Two electrons on a ring with two barriers

Two electrons (ħ = m = 1) move in the continuum on a ring of circumference 4, with −2 ≤ x ≤ 2, in the potential v(x) = 2χ[−1.5, −0.5] + 0.5χ[0.75, 1.25], where χ is 1 on its interval and 0 elsewhere. They have the softened Coulomb repulsion w(r) = 0.5/√(r² + 0.0625) along the chord r = (4/π)|sin(πΔx/4)|. E is the lowest singlet without flux. What does a flux Φ of half a quantum do?

Bounds, including those on w and one-electron levels, are rounded outwards (lower ones down, upper ones up). Gaps come from the printed numbers.

The lowest one-electron levels are:
Φ | orbital | free wavenumber | energy to first order in v | certified at least
0 | 1 | 0 | 0 + 0.563 | 0.364
0 | 2, 3 | ±(1/2)π | 1.234 + 0.562 ± 0.375 | 1.390, 2.207
½ | 1, 2 | ±(1/4)π | 0.308 + 0.562 ± 0.389 | 0.471, 1.002
Dropping w gives E ≥ 2 × 0.364 = 0.728, and w ≥ w(4/π) ≥ 0.385 raises that to 1.113.

A preliminary trial state gives E ≤ 1.48. Bazley's inequality w ≥ P[P(w + c)⁻¹P]⁻¹P − c holds for any projection P and shift c > 0. If P keeps the orbital products with energy under the cutoff 1.48 + c, all others stay at or above 1.48, and a finite matrix gives the bound. For the orbitals (1,1) alone, ⟨w⟩ ≈ 0.817 would become 1/0.5834 − 1 ≈ 0.714 at c = 1. The cutoff 2.48 keeps (1,1) and (1,2), where 1/(w + 1) ≈ [[0.583, 0], [0, 0.513]]. From unrounded entries and orbital energies, H becomes [[1.4437, 0], [0, 2.7059]], which gives 1.443. The final trial state's main configurations in the first eight orbitals have these uncertified weights.
orbitals | energy | in that matrix's lowest state | in the final trial state
(1,1) | 2 × 0.364 = 0.728 | 1.0000 | 0.9722
(2,2) | 2 × 1.390 = 2.780 | left out | 0.0183
(1,3) | 0.364 + 2.207 = 2.571 | left out | 0.0063
(3,3) | 2 × 2.207 = 4.414 | left out | 0.0026
all others | – | under 0.0005 | 0.0006

Rayleigh–Ritz gives upper bounds, and gaps are relative to w's effect, 0.749.
c | cutoff | states | lower | upper | gap | time
1 | 2.48 | 2 | 1.44 | 1.55 | 15% | 40 ms
3 | 4.48 | 6 | 1.470 | 1.482 | 1.6% | 40 ms
10 | 11.48 | 15 | 1.4765 | 1.4780 | 0.20% | 50 ms
30 | 31.48 | 38 | 1.47724 | 1.47747 | 0.031% | 50 ms
So 1.47724 ≤ E ≤ 1.47747. The trial state has ⟨w⟩ ≈ 0.685 and largest natural occupations 1.957, 0.037, 0.006, under 0.001.

The same method encloses the other states.
state | bound without w | main orbitals and weight | lower | upper | minus E
lowest triplet at Φ = 0 | 1.754 | (1,2), over 99% | 2.226768 | 2.226829 | [0.749298, 0.749589]
lowest singlet at Φ = ½ | 0.942 | (1,1), 95% | 1.74364 | 1.74382 | [0.26617, 0.26658]
lowest triplet at Φ = ½ | 1.473 | (1,2), over 99% | 1.947851 | 1.947920 | [0.470381, 0.470680]
The flux raises the ground state by between 0.26617 and 0.26658. The ground state is a singlet at both fluxes.

Other repulsions give:
w | ground state at Φ = 0 | at Φ = ½ | shift
0.05/√(r² + 0.0625) | singlet [0.81047, 0.81052] | singlet [1.02986, 1.02990] | [0.21934, 0.21943]
0.125/√(r² + 0.0625) | singlet [0.92915, 0.92922] | singlet [1.15822, 1.15828] | [0.22900, 0.22913]
0.25/√(r² + 0.0625) | singlet [1.11995, 1.12006] | singlet [1.36367, 1.36377] | [0.24361, 0.24382]
0.75/√(r² + 0.0625) | singlet [1.80645, 1.80677] | singlet [2.08659, 2.08685] | [0.27982, 0.28040]